Temple–Kato bounds from the top down for a particle on the 4-sphere

(a) A particle on the unit 4-sphere has H = −∇² + V with V = −(1/2) cos θ + cos²θ (ħ²/2m = 1), where θ is the angle from a pole. E₀ < E₁ < … are its levels among functions of θ alone. Starting from a crude lower bound on E₂, enclose E₁ and then E₀.
(b) As in (a), with V = −2 cos θ + cos²θ.
(c) As in (a), with V = −4 cos θ + cos²θ.

Bounds are rounded outwards (lower ones down, upper ones up), and energy variances are rounded up. Gaps and percentages come from the rounded numbers as printed.

(a) Here ∇²ψ = ψ″ + 3ψ′ cot θ, with weight sin³θ. With c = cos θ ∈ [−1, 1], V = c² − c/2.

Without V, level n is n(n + 3). Since
  V + 1/16 = c² − c/2 + 1/16 = (c − 1/4)² ≥ 0
min–max gives E₂ ≥ 10 − 1/16 = 159/16 > 29/3.

Write η for a state's mean energy and σ² for its variance. For χ = −1/20 + c + c²/12, (H − 4)χ = c⁴/12 + 23c³/24 − c²/20 + c/40 + 1/30. Averaging over the normalized measure, ⟨cⁿ⁺²⟩/⟨cⁿ⟩ = (n + 1)/(n + 5) and odd moments vanish, so ⟨c²⟩ = 1/5, ⟨c⁴⟩ = 3/35, ⟨c⁶⟩ = 1/21 and ⟨c⁸⟩ = 1/33. Then
  ‖χ‖² = ⟨c⁴/144 + c³/6 + 119c²/120 − c/10 + 1/400⟩ = 1/1680 + 119/600 + 1/400 = 141/700
  (χ, (H − 4)χ) = ⟨c⁶/144 + 47c⁵/288 + 19c⁴/20 − 23c³/240 + 109c²/3600 + 77c/2400 − 1/600⟩ = 1/3024 + 57/700 + 109/18000 − 1/600 = 1163/13500
  ‖(H − 4)χ‖² = ⟨c⁸/144 + 23c⁷/144 + 2621c⁶/2880 − 11c⁵/120 + 403c⁴/7200 + 221c³/3600 − 13c²/4800 + c/600 + 1/900⟩ = 1/4752 + 2621/60480 + 403/84000 − 13/24000 + 1/900 = 1937/39600
so η₁ = 4 + (1163/13500)/(141/700) = 84281/19035 and σ₁² = (1937/39600)/(141/700) − (8141/19035)² < 0.06. As (H − E₁)(H − 29/3) ≥ 0, E₁ ≥ 84281/19035 − 0.06/(29/3 − 84281/19035) > 4.4162.

Now E₁ ≥ 13/3 serves in Temple's inequality for the lowest level. For ψ = 1 + c/5, Hψ = c³/5 + 9c²/10 + 3c/10. With the same moments,
  ‖ψ‖² = ⟨c²/25 + 2c/5 + 1⟩ = 1/125 + 1 = 126/125
  (ψ, Hψ) = ⟨c⁴/25 + 19c³/50 + 24c²/25 + 3c/10⟩ = 3/875 + 24/125 = 171/875
  ‖Hψ‖² = ⟨c⁶/25 + 9c⁵/25 + 93c⁴/100 + 27c³/50 + 9c²/100⟩ = 1/525 + 279/3500 + 9/500 = 523/5250
so η = (171/875)/(126/125) = 19/98 and σ² = (523/5250)/(126/125) − (19/98)² < 0.0613. Thus E₀ ≥ 19/98 − 0.0613/(13/3 − 19/98) > 0.1790.

Since E₀ ≤ 19/98, also (H − 19/98)(H − E₁) ≥ 0, and χ gives Kato's E₁ ≤ 84281/19035 + 0.06/(84281/19035 − 19/98) < 4.4419.

So 0.1790 ≤ E₀ ≤ 0.1939, a gap of 6.0% of the zero-point energy (0.247). Numerically (uncertified) E₀ ≈ 0.18426. On the same scale the lower bound misses it by 2.1%, and the upper by 3.9%. The interval 4.4162 ≤ E₁ ≤ 4.4419, around the numerical 4.42649, is 0.61% of the numerical spacing.

(b) With c = cos θ ∈ [−1, 1], V = c² − 2c.

Without V, level n is n(n + 3). Since
  V + 1 = c² − 2c + 1 = (1 − c)² ≥ 0
min–max gives E₂ ≥ 10 − 1 = 9.

For χ = −1/6 + c + 11c²/30, (H − 4)χ = 11c⁴/30 + 4c³/15 + c²/30 + c/3 − 1/15. Averaging over the normalized measure, ⟨cⁿ⁺²⟩/⟨cⁿ⟩ = (n + 1)/(n + 5) and odd moments vanish, so ⟨c²⟩ = 1/5, ⟨c⁴⟩ = 3/35, ⟨c⁶⟩ = 1/21 and ⟨c⁸⟩ = 1/33. Then
  ‖χ‖² = ⟨121c⁴/900 + 11c³/15 + 79c²/90 − c/3 + 1/36⟩ = 121/10500 + 79/450 + 1/36 = 188/875
  (χ, (H − 4)χ) = ⟨121c⁶/900 + 209c⁵/450 + 49c⁴/225 + c³/9 + 91c²/300 − 11c/90 + 1/90⟩ = 121/18900 + 7/375 + 91/1500 + 1/90 = 2288/23625
  ‖(H − 4)χ‖² = ⟨121c⁸/900 + 44c⁷/225 + 43c⁶/450 + 59c⁵/225 + 13c⁴/100 − c³/75 + 8c²/75 − 2c/45 + 1/225⟩ = 11/2700 + 43/9450 + 39/3500 + 8/375 + 1/225 = 1076/23625
so η₁ = 4 + (2288/23625)/(188/875) = 5648/1269 and σ₁² = (1076/23625)/(188/875) − (572/1269)² < 0.00881. As (H − E₁)(H − 9) ≥ 0, E₁ ≥ 5648/1269 − 0.00881/(9 − 5648/1269) > 4.44881.

Now E₁ ≥ 13/3 serves in Temple's inequality for the lowest level. For ψ = 1 + 7c/16, Hψ = 7c³/16 + c²/8 − c/4. With the same moments,
  ‖ψ‖² = ⟨49c²/256 + 7c/8 + 1⟩ = 49/1280 + 1 = 1329/1280
  (ψ, Hψ) = ⟨49c⁴/256 + 63c³/128 + c²/64 − c/4⟩ = 21/1280 + 1/320 = 5/256
  ‖Hψ‖² = ⟨49c⁶/256 + 7c⁵/64 − 13c⁴/64 − c³/16 + c²/16⟩ = 7/768 − 39/2240 + 1/80 = 113/26880
so η = (5/256)/(1329/1280) = 25/1329 and σ² = (113/26880)/(1329/1280) − (25/1329)² < 0.0037. Thus E₀ ≥ 25/1329 − 0.0037/(13/3 − 25/1329) > 0.01795.

Since E₀ ≤ 25/1329, also (H − 25/1329)(H − E₁) ≥ 0, and χ gives Kato's E₁ ≤ 5648/1269 + 0.00881/(5648/1269 − 25/1329) < 4.45274.

So 0.01795 ≤ E₀ ≤ 0.01882, a gap of 0.085% of the zero-point energy (1.02). Numerically (uncertified) E₀ ≈ 0.018430. On the same scale the lower bound misses it by 0.047%, and the upper by 0.038%. The interval 4.44881 ≤ E₁ ≤ 4.45274, around the numerical 4.450054, is 0.089% of the numerical spacing.

(c) With c = cos θ ∈ [−1, 1], V = c² − 4c.

Without V, level n is n(n + 3). Since
  V + 3 = c² − 4c + 3 = (1 − c)(3 − c) ≥ 0
min–max gives E₂ ≥ 10 − 3 = 7.

For χ = −1/3 + c + 2c²/3, (H − 4)χ = 2c⁴/3 − 5c³/3 − c²/3 + 4c/3. Averaging over the normalized measure, ⟨cⁿ⁺²⟩/⟨cⁿ⟩ = (n + 1)/(n + 5) and odd moments vanish, so ⟨c²⟩ = 1/5, ⟨c⁴⟩ = 3/35, ⟨c⁶⟩ = 1/21 and ⟨c⁸⟩ = 1/33. Then
  ‖χ‖² = ⟨4c⁴/9 + 4c³/3 + 5c²/9 − 2c/3 + 1/9⟩ = 4/105 + 1/9 + 1/9 = 82/315
  (χ, (H − 4)χ) = ⟨4c⁶/9 − 4c⁵/9 − 19c⁴/9 + 10c³/9 + 13c²/9 − 4c/9⟩ = 4/189 − 19/105 + 13/45 = 122/945
  ‖(H − 4)χ‖² = ⟨4c⁸/9 − 20c⁷/9 + 7c⁶/3 + 26c⁵/9 − 13c⁴/3 − 8c³/9 + 16c²/9⟩ = 4/297 + 1/9 − 13/35 + 16/45 = 226/2079
so η₁ = 4 + (122/945)/(82/315) = 553/123 and σ₁² = (226/2079)/(82/315) − (61/123)² < 0.172. As (H − E₁)(H − 7) ≥ 0, E₁ ≥ 553/123 − 0.172/(7 − 553/123) > 4.427.

Now E₁ ≥ 13/3 serves in Temple's inequality for the lowest level. For ψ = 1 + 2c/3, Hψ = 2c³/3 − 5c²/3 − 4c/3. With the same moments,
  ‖ψ‖² = ⟨4c²/9 + 4c/3 + 1⟩ = 4/45 + 1 = 49/45
  (ψ, Hψ) = ⟨4c⁴/9 − 4c³/9 − 23c²/9 − 4c/3⟩ = 4/105 − 23/45 = −149/315
  ‖Hψ‖² = ⟨4c⁶/9 − 20c⁵/9 + c⁴ + 40c³/9 + 16c²/9⟩ = 4/189 + 3/35 + 16/45 = 437/945
so η = (−149/315)/(49/45) = −149/343 and σ² = (437/945)/(49/45) − (149/343)² < 0.236. Thus E₀ ≥ −149/343 − 0.236/(13/3 + 149/343) > −0.484.

Since E₀ ≤ −149/343, also (H + 149/343)(H − E₁) ≥ 0, and χ gives Kato's E₁ ≤ 553/123 + 0.172/(553/123 + 149/343) < 4.531.

So −0.484 ≤ E₀ ≤ −0.434, a gap of 2.0% of the zero-point energy (2.52). Numerically (uncertified) E₀ ≈ −0.4755. On the same scale the lower bound misses it by 0.34%, and the upper by 1.6%. The interval 4.427 ≤ E₁ ≤ 4.531, around the numerical 4.4917, is 2.1% of the numerical spacing.